# A lower bound from sets of anticommuting Pauli strings: one C–H σ bond and two lone pairs of [HC≡C···H···CN]⁻ with H1 1.06 Å from C2 and 2.35 Å from C5

The reacting complex [HC≡C···H···CN]⁻, with H1 1.06 Å from C2 and 2.35 Å from C5, in a straight line. We keep 6 electrons in 4 atom-centred combinations of RHF/6-31G orbitals, and freeze the other 22. They are 1 = sp(C5), 2 = sp(N), 3 = s(H1), 4 = sp(C2→H1). Only the Coulomb integrals (pp|qq) are kept, and the mean field of the others is included in h. Off-diagonal elements of h that are smaller than 20 millihartree are dropped.

H = Σ h_pq E_pq + ½ Σ (pq|rs) (E_pq E_rs − δ_qr E_ps), where E_pq = a†_p↑ a_q↑ + a†_p↓ a_q↓. It is defined by these rounded integrals, in units of 5 millihartree, with h_pq = h_qp and (pq|rs) = (qp|rs) = (rs|pq). Any others are zero.
h11 = −367, h22 = −371, h33 = −303, h44 = −318, h12 = 6, h13 = −21, h14 = 12, h34 = −91
(11|11) = 126, (11|22) = 53, (11|33) = 58, (11|44) = 40, (22|22) = 150, (22|33) = 28, (22|44) = 23, (33|33) = 172, (33|44) = 104, (44|44) = 166

Proved bounds are rounded outwards, and the gaps between them come from the printed numbers. Means, estimates and other approximate numbers below are rounded one at a time, so a list of them can miss its exact total in the last digit, and one that shows as zero may just be small. The bounds and gains that are used to compare choices come from unrounded coefficients, so a proof with rounded ones can differ from them. Choices that are combined are tuned again together, so their gains do not simply add.

The aim is to bound the lowest energy E with three up and three down electrons from below, mainly by using which terms of H anticommute.

## Pauli strings

Give each spin orbital a qubit, and write a string as its 4 up qubits, a dot and its 4 down qubits. The Jordan–Wigner mapping turns an occupation into (1 − Z)/2, and a hop a†_p a_q + a†_q a_p into (XZ…ZX + YZ…ZY)/2, running from p to q. With fixed numbers of up and down electrons, exchanging X and Y in a half that has an even number of each, as all of ours do, leaves a string's mean unchanged, and so does exchanging the two halves, in a ground state that is even or odd under reversing all spins. So we may add up the coefficients of such equivalent strings, and later use whichever of them is convenient. Then E is the mean, in that ground state, of
−899.5 + 153 ZIII·IIII + 192 IZII·IIII + 27 IIZI·IIII + 68 IIIZ·IIII + 26.5 ZZII·IIII + 29 ZIZI·IIII + 20 ZIIZ·IIII + 31.5 ZIII·ZIII + 26.5 ZIII·IZII + 29 ZIII·IIZI + 20 ZIII·IIIZ + 14 IZZI·IIII + 11.5 IZIZ·IIII + 37.5 IZII·IZII + 14 IZII·IIZI + 11.5 IZII·IIIZ + 52 IIZZ·IIII + 43 IIZI·IIZI + 52 IIZI·IIIZ + 41.5 IIIZ·IIIZ + 12 XXII·IIII − 42 XZXI·IIII + 24 XZZX·IIII − 182 IIXX·IIII

Each string P has P² = 1, so 1 ± P = (1 ± P)²/2 is a square. Bounding every string by itself gives E ≥ −899.5 − 1159.5 = −2059.

## A trial state

H is small enough to diagonalize numerically, so we use the ground state and its energy to choose a short trial state, allowing up to nine configurations and 36 determinants in all. For an upper bound, mix these configurations, where |22↑↓⟩ means a†_1↑ a†_1↓ a†_2↑ a†_2↓ a†_3↑ a†_4↓ acting on the vacuum, and so on:
φ1 = |22↑↓⟩ − |22↓↑⟩
φ2 = |2202⟩
φ3 = |2220⟩
φ4 = |↑2↓2⟩ − |↓2↑2⟩
φ5 = |↑22↓⟩ − |↓22↑⟩
The determinant |22↑↓⟩ has the energy −2·367 − 2·371 − 303 − 318 + 126 + 150 + 4·53 + 2·58 + 2·40 + 2·28 + 2·23 + 104 = −1207. By the Slater–Condon rules, the lower triangle of ⟨φi|H + 1207|φj⟩ is
φ1: 0
φ2: −182, 1
φ3: −182, 0, 129
φ4: −24, −42, 0, 150
φ5: 42, 0, 24, 182, 248
Take ψ = 18 φ1 + 20 φ2 + 11 φ3 + 4 φ4 − 3 φ5. Then ⟨ψ|H + 1207|ψ⟩ = −203135 and ⟨ψ|ψ⟩ = 1219, so E ≤ −1207 − 203135/1219 ≤ −1373.64.

## Using the numbers of electrons

A term c P wastes |c| + c ⟨P⟩, which we work out, like the later slacks and sums of squares, from unrounded means. In ψ, the strings with only Z waste about 608.9, because they can't all take their best signs at once, and the others waste 76.4. But the numbers of electrons are fixed, so
M↑ = 2 + ZIII·IIII + IZII·IIII + IIZI·IIII + IIIZ·IIII
is zero. So we can add ½ (M B + B M) for any B, which is the product M B without the pairs of strings that anticommute. Each string in B adds its coefficient to all its products with a single Z, so it can reduce several of them at once. We can also subtract a product (1 ± P)(1 ± P′) of commuting strings, which is a square, and wastes little if one factor nearly vanishes in ψ. We let B have a constant, each single Z and each hop with a nonzero (pq|rr), and allow every product in which P and P′ are single Z, or are ZZ that share a Z. We expect good multiples to cancel the strings whose signs are wrong for ψ, and to leave large ones with the right sign, as the next step will need those. To find the multiples, we don't use ψ, but look ahead, and tune them for a high bound together with sets of anticommuting strings of any size, with a small penalty on the products. We keep those multiples throughout, though others may suit single strings or pairs better. With multiples that were tuned numerically, together with anticommuting sets, adding
M↑ (28 − 20.75 ZIII·IIII − 5.75 IZII·IIII − 8.25 IIZI·IIII − 14.25 IIIZ·IIII − 20.25 IIII·ZIII − 13.75 IIII·IZII − 19.25 IIII·IIZI − 32.75 IIII·IIIZ)
and subtracting
11.25(1 + ZIII·IIII)(1 + IIII·ZIII) + 23.75(1 + IZII·IIII)(1 + IIII·IZII) + 0.75(1 + IIIZ·IIII)(1 + IIII·IIIZ) + 10.5(1 − ZIII·IIZI)(1 − ZIII·IIIZ) + 8(1 − IZIZ·IIII)(1 − IZII·IIIZ) + 19(1 − IZII·IIZI)(1 − IZII·IIIZ)
leaves the constant −965.75 and these strings.

| string | coefficient | mean in ψ |
| --- | --- | --- |
| ZIII·IIII | 76.5 | −0.96 |
| IZII·IIII | 133.5 | −1.00 |
| IIIZ·IIII | 0.5 | −0.26 |
| ZIIZ·IIII | −15 | 0.21 |
| ZIII·IZII | −7.5 | 0.96 |
| ZIII·IIIZ | −22.5 | 0.24 |
| IZIZ·IIII | −0.5 | 0.26 |
| IZII·IIIZ | −8 | 0.26 |
| IIZI·IIZI | 23.75 | −0.12 |
| XXII·IIII | 12 | 0.00 |
| XZXI·IIII | −42 | 0.22 |
| XZZX·IIII | 24 | −0.17 |
| IIXX·IIII | −182 | 0.94 |

The products waste about 3.5. Now the strings with only Z waste about 60.0 and the others 76.4, and bounding each by itself gives E ≥ −965.75 − 547.75 = −1513.5.

## Pairs of anticommuting strings

Two strings anticommute when the number of places at which they have different letters, neither of them I, is odd. If all the strings in A = Σ c P anticommute with each other, their cross terms cancel and A² = Σ c². So for any r ≥ √(Σ c²), r + A ≥ (r + A)²/2r ≥ 0, and the whole set costs r in place of Σ |c|. We take r to be that root, rounded up. A small term x that joins a large term z then adds only about x²/2z. So we expect a string whose mean is small to do best with a partner that is large and already has the right sign. A large string can be divided among several sets, and it is best divided in proportion to the sizes of its partners.

Searching numerically through the 29 inequivalent pairs for the best bound, and then dropping any that add little, gives these.

| set | r | slack in ψ |
| --- | --- | --- |
| 133.5 IZII·IIII + 12 XXII·IIII | 134.04 | 0.54 |
| 76.5 ZIII·IIII − 40 XZXI·IIII | 86.33 | 4.17 |
| 24 XZZX·IIII − 45.8 IIXX·IIII | 51.71 | 4.74 |
| −15 ZIIZ·IIII − 28.7 IIYY·IIII | 32.39 | 2.34 |
| 23.75 IIZI·IIZI − 45.4 IIYY·IIII | 51.24 | 6.04 |
| −2 XZXI·IIII − 3.8 IIYY·IIII | 4.3 | 0.31 |
| −22.5 ZIII·IIIZ − 43 IIII·IIXX | 48.54 | 2.84 |
| −8 IZII·IIIZ − 15.3 IIII·IIXX | 17.27 | 0.92 |

That leaves, outside any set,
0.5 IIIZ·IIII − 7.5 ZIII·IZII − 0.5 IZIZ·IIII
whose sizes add up to 8.5, with a slack of about 1.05 in ψ.
Hence E ≥ −965.75 − 134.04 − 86.33 − 51.71 − 32.39 − 51.24 − 4.3 − 48.54 − 17.27 − 8.5 = −1400.07.

## Larger sets

The same square shows that the means of anticommuting strings obey the uncertainty relation Σ ⟨P⟩² ≤ 1. The bound above, with its best shares, would be reached if each string had the mean −c/r of its set, or ±1 outside any set. A larger set can help only if those means break the relation. Repeat the numerical search, with sets of any size. Its result includes five larger sets. The table has the three with the largest r, and for comparison four random sets, cut to their three largest strings. The last column is what each would add alone to the pairs' bound (computed, not proved).

| source | strings | means that reach the bound | their sum of squares | the same sum in ψ | gain |
| --- | --- | --- | --- | --- | --- |
| the search | ZIII·IIII, XXII·IIII, XZXI·IIII, XZZX·IIII | −0.89, −0.09, 0.46, −0.46 | 1.22 | 1.00 | 7.2 |
| the search | IIZI·IIZI, XZXI·IIII, IIYY·IIII | −0.46, 0.46, 0.89 | 1.21 | 0.94 | 4.2 |
| the search | ZIII·IIIZ, IIII·XZZX, IIII·IIXX | 0.46, −0.46, 0.89 | 1.21 | 0.96 | 6.1 |
| random | ZIIZ·IIII, XZXI·IIII, IIYY·IIII | 0.46, 0.46, 0.89 | 1.21 | 0.97 | 3.2 |
| random | IZIZ·IIII, XXII·IIII, XZZX·IIII | 1.00, −0.09, −0.46 | 1.22 | 0.09 | 0.1 |
| random | IZIZ·IIII, XZZX·IIII, IIXX·IIII | 1.00, −0.46, 0.89 | 2.00 | 0.97 | 0.5 |
| random | XXII·IIII, XZXI·IIII, XZZX·IIII | −0.09, 0.46, −0.46 | 0.44 | 0.08 | 0.0 |

In full, that search gives these sets.

| set | r | slack in ψ |
| --- | --- | --- |
| 133.5 IZII·IIII + 7.5 XXII·IIII | 133.72 | 0.22 |
| 76.5 ZIII·IIII + 4.5 XXII·IIII − 17.1 XZXI·IIII + 11.8 XZZX·IIII | 79.4 | 0.25 |
| −15 ZIIZ·IIII − 9.6 XZXI·IIII − 41.1 IIYY·IIII | 44.8 | 1.04 |
| 23.75 IIZI·IIZI − 15.3 XZXI·IIII − 65.1 IIYY·IIII | 70.97 | 3.98 |
| −22.5 ZIII·IIIZ + 9 IIII·XZZX − 55.9 IIII·IIXX | 60.93 | 1.62 |
| −8 IZII·IIIZ + 3.2 IIII·XZZX − 19.9 IIII·IIXX | 21.69 | 0.49 |

That leaves, outside any set,
0.5 IIIZ·IIII − 7.5 ZIII·IZII − 0.5 IZIZ·IIII
whose sizes add up to 8.5, with a slack of about 1.05 in ψ.
Hence E ≥ −965.75 − 133.72 − 79.4 − 44.8 − 70.97 − 60.93 − 21.69 − 8.5 = −1385.76.

## Result

So −1385.76 ≤ E ≤ −1373.64 is proved for this Hamiltonian. The window is 12.12 wide (about 61 millihartree). Diagonalizing in floating point gives E ≈ −1373.81, which isn't part of the proof.

# The same method for 6 electrons in 4 orbitals of [HC≡C···H···CN]⁻ with H1 1.28 Å from C2 and 1.29 Å from C5

The reacting complex [HC≡C···H···CN]⁻, with H1 1.28 Å from C2 and 1.29 Å from C5, in a straight line. We keep 6 electrons in 4 atom-centred combinations of RHF/6-31G orbitals, and freeze the other 22. They are 1 = s(H1), 2 = sp(C5→H1), 3 = sp(N), 4 = sp(C2→H1). Only the Coulomb integrals (pp|qq) are kept, and the mean field of the others is included in h. Off-diagonal elements of h that are smaller than 20 millihartree are dropped.

H = Σ h_pq E_pq + ½ Σ (pq|rs) (E_pq E_rs − δ_qr E_ps), where E_pq = a†_p↑ a_q↑ + a†_p↓ a_q↓. It is defined by these rounded integrals, in units of 5 millihartree, with h_pq = h_qp and (pq|rs) = (qp|rs) = (rs|pq). Any others are zero.
h11 = −371, h22 = −418, h33 = −393, h44 = −353, h12 = −75, h13 = −6, h14 = −77, h23 = 9, h24 = 17
(11|11) = 184, (11|22) = 96, (11|33) = 38, (11|44) = 97, (22|22) = 149, (22|33) = 56, (22|44) = 55, (33|33) = 150, (33|44) = 29, (44|44) = 150

The aim is to bound the lowest energy E with three up and three down electrons from below, mainly by using which terms of H anticommute.

## Pauli strings

Give each spin orbital a qubit, and write a string as its 4 up qubits, a dot and its 4 down qubits. With fixed numbers of up and down electrons, exchanging X and Y in a half that has an even number of each, as all of ours do, leaves a string's mean unchanged, and so does exchanging the two halves, in a ground state that is even or odd under reversing all spins. So we may add up the coefficients of such equivalent strings, and later use whichever of them is convenient. Then E is the mean, in that ground state, of
−1005.75 + 48 ZIII·IIII + 136.5 IZII·IIII + 195 IIZI·IIII + 97 IIIZ·IIII + 48 ZZII·IIII + 19 ZIZI·IIII + 48.5 ZIIZ·IIII + 46 ZIII·ZIII + 48 ZIII·IZII + 19 ZIII·IIZI + 48.5 ZIII·IIIZ + 28 IZZI·IIII + 27.5 IZIZ·IIII + 37.25 IZII·IZII + 28 IZII·IIZI + 27.5 IZII·IIIZ + 14.5 IIZZ·IIII + 37.5 IIZI·IIZI + 14.5 IIZI·IIIZ + 37.5 IIIZ·IIIZ − 150 XXII·IIII − 12 XZXI·IIII − 154 XZZX·IIII + 18 IXXI·IIII + 34 IXZX·IIII

Bounding every string by itself gives E ≥ −1005.75 − 1373.75 = −2379.5.

## A trial state

H is small enough to diagonalize numerically, so we use the ground state and its energy to choose a short trial state, allowing up to nine configurations and 36 determinants in all. For an upper bound, mix these configurations, where |↑22↓⟩ means a†_1↑ a†_2↑ a†_2↓ a†_3↑ a†_3↓ a†_4↓ acting on the vacuum, and so on:
φ1 = |0222⟩
φ2 = |↑22↓⟩ − |↓22↑⟩
φ3 = |↑↓22⟩ − |↓↑22⟩
φ4 = |2↑2↓⟩ − |2↓2↑⟩
φ5 = |2220⟩
φ6 = |2022⟩
φ7 = |↑2↓2⟩ − |↓2↑2⟩
The determinant |0222⟩ has the energy −2·418 − 2·393 − 2·353 + 149 + 150 + 150 + 4·56 + 4·55 + 4·29 = −1319. By the Slater–Condon rules, the lower triangle of ⟨φi|H + 1319|φj⟩ is
φ1: 0
φ2: −154, 58
φ3: −150, −34, 84
φ4: 0, 150, 154, 234
φ5: 0, −154, 0, 34, 198
φ6: 0, 0, −150, 34, 0, 225
φ7: −12, 0, −18, 0, 0, 0, 252
Take ψ = 50 φ1 + 31 φ2 + 29 φ3 − 17 φ4 + 14 φ5 + 12 φ6 + 2 φ7. Then ⟨ψ|H + 1319|ψ⟩ = −1289868 and ⟨ψ|ψ⟩ = 7030, so E ≤ −1319 − 1289868/7030 ≤ −1502.48.

## Using the numbers of electrons

A term c P wastes |c| + c ⟨P⟩, which we work out, like the later slacks and sums of squares, from unrounded means. In ψ, the strings with only Z waste about 730.4, because they can't all take their best signs at once, and the others waste 146.6. But the numbers of electrons are fixed, so
M↑ = 2 + ZIII·IIII + IZII·IIII + IIZI·IIII + IIIZ·IIII
is zero. So we can add ½ (M B + B M) for any B, which is the product M B without the pairs of strings that anticommute. With multiples that were tuned numerically, together with anticommuting sets, adding
M↑ (30 − 19.5 ZIII·IIII − 28.5 IZII·IIII + 0.5 IIZI·IIII − 15 IIIZ·IIII − 34.5 IIII·ZIII − 19.75 IIII·IZII − 8.25 IIII·IIZI − 14 IIII·IIIZ)
and subtracting
16(1 − ZIII·IIII)(1 + IIII·IIZI) + 17.5(1 + IZII·IIII)(1 + IIII·IZII) + 29.25(1 + IIZI·IIII)(1 + IIII·IIZI) + 23.5(1 + IIIZ·IIII)(1 + IIII·IIIZ) + 6.25(1 + ZIIZ·IIII)(1 − ZIII·IZII) + 7.75(1 + ZIIZ·IIII)(1 − ZIII·IIZI)
leaves the constant −1108.5 and these strings.

| string | coefficient | mean in ψ |
| --- | --- | --- |
| ZIII·IIII | −14 | 0.23 |
| IZII·IIII | 35 | −0.64 |
| IIZI·IIII | 135 | −1.00 |
| IIIZ·IIII | 22 | −0.59 |
| ZIII·ZIII | 11.5 | −0.03 |
| IZIZ·IIII | −16 | 0.23 |
| XXII·IIII | −150 | 0.66 |
| XZXI·IIII | −12 | 0.03 |
| XZZX·IIII | −154 | 0.70 |
| IXXI·IIII | 18 | −0.02 |
| IXZX·IIII | 34 | −0.38 |

The products waste about 4.6. Now the strings with only Z waste about 56.3 and the others 146.6, and bounding each by itself gives E ≥ −1108.5 − 601.5 = −1710.

## Pairs of anticommuting strings

Searching numerically through the 24 inequivalent pairs for the best bound, and then dropping any that add little, gives these.

| set | r | slack in ψ |
| --- | --- | --- |
| 35 IZII·IIII − 33.5 XXII·IIII | 48.45 | 3.98 |
| 54 IIZI·IIII − 12 XZXI·IIII | 55.32 | 1.04 |
| −14 ZIII·IIII − 14.6 XZZX·IIII | 20.23 | 6.79 |
| 22 IIIZ·IIII − 23 XZZX·IIII | 31.83 | 2.67 |
| 11.5 ZIII·ZIII − 12 XZZX·IIII | 16.63 | 7.86 |
| −16 IZIZ·IIII − 16.7 XZZX·IIII | 23.13 | 7.74 |
| −83.9 XXII·IIII − 87.7 XZZX·IIII | 121.37 | 4.07 |
| 81 IIZI·IIII + 18 IXXI·IIII | 82.98 | 1.78 |
| −32.6 XXII·IIII + 34 IYZY·IIII | 47.11 | 12.58 |

Hence E ≥ −1108.5 − 48.45 − 55.32 − 20.23 − 31.83 − 16.63 − 23.13 − 121.37 − 82.98 − 47.11 = −1555.55.

## Larger sets

Repeat the numerical search, with sets of any size. Its result includes six larger sets. The table has the three with the largest r, and for comparison four random sets, cut to their three largest strings. The last column is what each would add alone to the pairs' bound (computed, not proved).

| source | strings | means that reach the bound | their sum of squares | the same sum in ψ | gain |
| --- | --- | --- | --- | --- | --- |
| the search | IIZI·IIII, XZXI·IIII, IXXI·IIII | −0.98, 0.22, −0.22 | 1.05 | 1.00 | 1.6 |
| the search | IZIZ·IIII, XXII·IIII, XZZX·IIII | 0.69, 0.69, 0.72 | 1.48 | 0.99 | 9.9 |
| the search | ZIII·IIII, XXII·IIII, XZXI·IIII, XZZX·IIII | 0.69, 0.69, 0.22, 0.72 | 1.53 | 0.99 | 10.3 |
| random | IZII·IIII, XXII·IIII, IYZY·IIII | −0.72, 0.69, −0.72 | 1.52 | 0.99 | 14.3 |
| random | IIIZ·IIII, XZZX·IIII, IXZX·IIII | −0.69, 0.72, −0.72 | 1.52 | 0.99 | 9.5 |
| random | IZIZ·IIII, XXII·IIII, IYYI·IIII | 0.69, 0.69, −0.22 | 1.00 | 0.49 | 0.0 |
| random | XXII·IIII, XZXI·IIII, XZZX·IIII | 0.69, 0.22, 0.72 | 1.05 | 0.93 | 1.5 |

In full, that search gives these sets.

| set | r | slack in ψ |
| --- | --- | --- |
| −16 IZIZ·IIII − 43.9 XXII·IIII − 48.3 XZZX·IIII | 67.21 | 0.52 |
| −14 ZIII·IIII − 39.1 XXII·IIII − 2.9 XZXI·IIII − 43.2 XZZX·IIII | 60 | 0.46 |
| 11.5 ZIII·ZIII − 32.1 XXII·IIII − 2.4 XZXI·IIII − 35.5 XZZX·IIII | 49.29 | 2.66 |
| 135 IIZI·IIII − 6.7 XZXI·IIII + 12.9 IXXI·IIII | 135.79 | 0.54 |
| 22 IIIZ·IIII − 27 XZZX·IIII + 14 IXZX·IIII | 37.54 | 0.22 |
| 35 IZII·IIII − 34.9 XXII·IIII + 5.1 IYYI·IIII + 20 IYZY·IIII | 53.57 | 0.46 |

Hence E ≥ −1108.5 − 67.21 − 60 − 49.29 − 135.79 − 37.54 − 53.57 = −1511.9.

## Result

So −1511.90 ≤ E ≤ −1502.48 is proved for this Hamiltonian. The window is 9.42 wide (about 47 millihartree). Diagonalizing in floating point gives E ≈ −1502.81, which isn't part of the proof.

# The same method for one C–H σ bond and two lone pairs of [HC≡C···H···CN]⁻ with H1 1.75 Å from C2 and 1.10 Å from C5

The reacting complex [HC≡C···H···CN]⁻, with H1 1.75 Å from C2 and 1.10 Å from C5, in a straight line. We keep 6 electrons in 4 atom-centred combinations of RHF/6-31G orbitals, and freeze the other 22. They are 1 = s(H1), 2 = sp(C5→H1), 3 = sp(N), 4 = sp(C2). Only the Coulomb integrals (pp|qq) are kept, and the mean field of the others is included in h. Off-diagonal elements of h that are smaller than 20 millihartree are dropped.

H = Σ h_pq E_pq + ½ Σ (pq|rs) (E_pq E_rs − δ_qr E_ps), where E_pq = a†_p↑ a_q↑ + a†_p↓ a_q↓. It is defined by these rounded integrals, in units of 5 millihartree, with h_pq = h_qp and (pq|rs) = (qp|rs) = (rs|pq). Any others are zero.
h11 = −358, h22 = −414, h33 = −399, h44 = −334, h12 = −91, h13 = −7, h14 = −44, h23 = 12, h24 = 16
(11|11) = 177, (11|22) = 103, (11|33) = 40, (11|44) = 78, (22|22) = 163, (22|33) = 57, (22|44) = 50, (33|33) = 152, (33|44) = 27, (44|44) = 134

The aim is to bound the lowest energy E with three up and three down electrons from below, mainly by using which terms of H anticommute.

## Pauli strings

Give each spin orbital a qubit, and write a string as its 4 up qubits, a dot and its 4 down qubits. With fixed numbers of up and down electrons, exchanging X and Y in a half that has an even number of each, as all of ours do, leaves a string's mean unchanged, and so does exchanging the two halves, in a ground state that is even or odd under reversing all spins. So we may add up the coefficients of such equivalent strings, and later use whichever of them is convenient. Then E is the mean, in that ground state, of
−993.5 + 48.5 ZIII·IIII + 122.5 IZII·IIII + 199 IIZI·IIII + 112 IIIZ·IIII + 51.5 ZZII·IIII + 20 ZIZI·IIII + 39 ZIIZ·IIII + 44.25 ZIII·ZIII + 51.5 ZIII·IZII + 20 ZIII·IIZI + 39 ZIII·IIIZ + 28.5 IZZI·IIII + 25 IZIZ·IIII + 40.75 IZII·IZII + 28.5 IZII·IIZI + 25 IZII·IIIZ + 13.5 IIZZ·IIII + 38 IIZI·IIZI + 13.5 IIZI·IIIZ + 33.5 IIIZ·IIIZ − 182 XXII·IIII − 14 XZXI·IIII − 88 XZZX·IIII + 24 IXXI·IIII + 32 IXZX·IIII

Bounding every string by itself gives E ≥ −993.5 − 1333.5 = −2327.

## A trial state

H is small enough to diagonalize numerically, so we use the ground state and its energy to choose a short trial state, allowing up to nine configurations and 36 determinants in all. For an upper bound, mix these configurations, where |↑↓22⟩ means a†_1↑ a†_2↓ a†_3↑ a†_3↓ a†_4↑ a†_4↓ acting on the vacuum, and so on:
φ1 = |↑↓22⟩ − |↓↑22⟩
φ2 = |0222⟩
φ3 = |2022⟩
φ4 = |↑22↓⟩ − |↓22↑⟩
φ5 = |2↑2↓⟩ − |2↓2↑⟩
φ6 = |2220⟩
φ7 = |↑2↓2⟩ − |↓2↑2⟩
φ8 = |2↑↓2⟩ − |2↓↑2⟩
The determinant |↑↓22⟩ has the energy −358 − 414 − 2·399 − 2·334 + 152 + 134 + 103 + 2·40 + 2·78 + 2·57 + 2·50 + 4·27 = −1291. By the Slater–Condon rules, the lower triangle of ⟨φi|H + 1291|φj⟩ is
φ1: 0
φ2: −182, −18
φ3: −182, 0, 152
φ4: −32, −88, 0, 68
φ5: 88, 0, 32, 182, 196
φ6: 0, 0, 0, −88, 32, 241
φ7: −24, −14, 0, 0, 0, 0, 210
φ8: 14, 0, 24, 0, 0, 0, 182, 428
Take ψ = 39 φ1 + 50 φ2 + 22 φ3 + 19 φ4 − 13 φ5 + 5 φ6 + 3 φ7 − 2 φ8. Then ⟨ψ|H + 1291|ψ⟩ = −1375489 and ⟨ψ|ψ⟩ = 7137, so E ≤ −1291 − 1375489/7137 ≤ −1483.72.

## Using the numbers of electrons

A term c P wastes |c| + c ⟨P⟩, which we work out, like the later slacks and sums of squares, from unrounded means. In ψ, the strings with only Z waste about 709.4, because they can't all take their best signs at once, and the others waste 133.8. But the numbers of electrons are fixed, so
M↑ = 2 + ZIII·IIII + IZII·IIII + IIZI·IIII + IIIZ·IIII
is zero. So we can add ½ (M B + B M) for any B, which is the product M B without the pairs of strings that anticommute. With multiples that were tuned numerically, together with anticommuting sets, adding
M↑ (35 − 21.5 ZIII·IIII − 30 IZII·IIII + 1.5 IIZI·IIII − 15 IIIZ·IIII − 28 IIII·ZIII − 24.75 IIII·IZII − 3.75 IIII·IIZI − 11 IIII·IIIZ)
and subtracting
10.25(1 − ZIII·IIII)(1 + IIII·IIZI) + 16(1 + IZII·IIII)(1 + IIII·IZII) + 34.25(1 + IIZI·IIII)(1 + IIII·IIZI) + 22.5(1 + IIIZ·IIII)(1 + IIII·IIIZ) + (1 + ZIIZ·IIII)(1 − ZIII·IZII) + 1.5(1 + ZIIZ·IIII)(1 − ZIII·IIZI)
leaves the constant −1074 and these strings.

| string | coefficient | mean in ψ |
| --- | --- | --- |
| ZIII·IIII | −5.25 | 0.23 |
| IZII·IIII | 16 | −0.39 |
| IIZI·IIII | 150.75 | −1.00 |
| IIIZ·IIII | 50 | −0.84 |
| ZIII·ZIII | 16.25 | −0.06 |
| ZIII·IZII | −0.25 | 0.01 |
| IZIZ·IIII | −20 | 0.23 |
| IZII·IIIZ | −9.75 | 0.33 |
| IIZI·IIIZ | 0.25 | 0.84 |
| XXII·IIII | −182 | 0.86 |
| XZXI·IIII | −14 | 0.06 |
| XZZX·IIII | −88 | 0.43 |
| IXXI·IIII | 24 | −0.05 |
| IXZX·IIII | 32 | −0.31 |

The products waste about 5.0. Now the strings with only Z waste about 60.0 and the others 133.8, and bounding each by itself gives E ≥ −1074 − 608.5 = −1682.5.

## Pairs of anticommuting strings

Searching numerically through the 37 inequivalent pairs for the best bound, and then dropping any that add little, gives these.

| set | r | slack in ψ |
| --- | --- | --- |
| −5.25 ZIII·IIII − 6.5 XXII·IIII | 8.36 | 1.57 |
| 16 IZII·IIII − 19.8 XXII·IIII | 25.46 | 2.24 |
| 16.25 ZIII·ZIII − 20.1 XXII·IIII | 25.85 | 7.64 |
| −20 IZIZ·IIII − 24.8 XXII·IIII | 31.86 | 5.90 |
| −9.75 IZII·IIIZ − 12.1 XXII·IIII | 15.54 | 1.95 |
| 55.5 IIZI·IIII − 14 XZXI·IIII | 57.24 | 1.05 |
| 50 IIIZ·IIII − 40.4 XZZX·IIII | 64.29 | 4.50 |
| −59.1 XXII·IIII − 47.6 XZZX·IIII | 75.89 | 4.49 |
| 95.25 IIZI·IIII + 24 IXXI·IIII | 98.23 | 2.24 |
| −39.6 XXII·IIII + 32 IYZY·IIII | 50.92 | 7.16 |

That leaves, outside any set,
−0.25 ZIII·IZII + 0.25 IIZI·IIIZ
whose sizes add up to 0.5, with a slack of about 0.71 in ψ.
Hence E ≥ −1074 − 8.36 − 25.46 − 25.85 − 31.86 − 15.54 − 57.24 − 64.29 − 75.89 − 98.23 − 50.92 − 0.5 = −1528.14.

## Larger sets

Repeat the numerical search, with sets of any size. Its result includes seven larger sets. The table has the three with the largest r, and for comparison four random sets, cut to their three largest strings. The last column is what each would add alone to the pairs' bound (computed, not proved).

| source | strings | means that reach the bound | their sum of squares | the same sum in ψ | gain |
| --- | --- | --- | --- | --- | --- |
| the search | IIZI·IIII, XZXI·IIII, IXXI·IIII | −0.97, 0.24, −0.24 | 1.06 | 1.00 | 2.2 |
| the search | IZIZ·IIII, XXII·IIII, XZZX·IIII | 0.63, 0.78, 0.63 | 1.39 | 0.98 | 10.0 |
| the search | ZIII·ZIII, XXII·IIII, XZXI·IIII, XZZX·IIII | −0.63, 0.78, 0.24, 0.63 | 1.45 | 0.93 | 10.2 |
| random | IZII·IIIZ, IIII·XZZX, IIII·IXZX | 0.63, 0.63, −0.63 | 1.18 | 0.39 | 0.6 |
| random | IIZI·IIIZ, XZXI·IIII, IXXI·IIII | −1.00, 0.24, −0.24 | 1.12 | 0.71 | 0.0 |
| random | XXII·IIII, XZXI·IIII, XZZX·IIII | 0.78, 0.24, 0.63 | 1.06 | 0.93 | 1.6 |
| random | XXII·IIII, IYYI·IIII, IYZY·IIII | 0.78, −0.24, −0.63 | 1.06 | 0.83 | 1.2 |

In full, that search gives these sets.

| set | r | slack in ψ |
| --- | --- | --- |
| −20 IZIZ·IIII − 61.3 XXII·IIII − 30.3 XZZX·IIII | 71.25 | 0.81 |
| −5.25 ZIII·IIII − 16.5 XXII·IIII − 1.2 XZXI·IIII − 8.1 XZZX·IIII | 19.16 | 0.20 |
| 16.25 ZIII·ZIII − 51.1 XXII·IIII − 3.6 XZXI·IIII − 25.1 XZZX·IIII | 59.32 | 3.37 |
| 150.75 IIZI·IIII − 9.2 XZXI·IIII + 17.1 IXXI·IIII | 152 | 0.44 |
| 50 IIIZ·IIII − 24.5 XZZX·IIII + 15.4 IXZX·IIII | 57.78 | 0.19 |
| 16 IZII·IIII − 33 XXII·IIII + 4.3 IYYI·IIII + 10.3 IYZY·IIII | 38.34 | 0.45 |
| −9.75 IZII·IIIZ − 20.1 XXII·IIII + 2.6 IYYI·IIII + 6.3 IYZY·IIII | 23.36 | 0.87 |

That leaves, outside any set,
−0.25 ZIII·IZII + 0.25 IIZI·IIIZ
whose sizes add up to 0.5, with a slack of about 0.71 in ψ.
Hence E ≥ −1074 − 71.25 − 19.16 − 59.32 − 152 − 57.78 − 38.34 − 23.36 − 0.5 = −1495.71.

## Result

So −1495.71 ≤ E ≤ −1483.72 is proved for this Hamiltonian. The window is 11.99 wide (about 60 millihartree). Diagonalizing in floating point gives E ≈ −1483.90, which isn't part of the proof.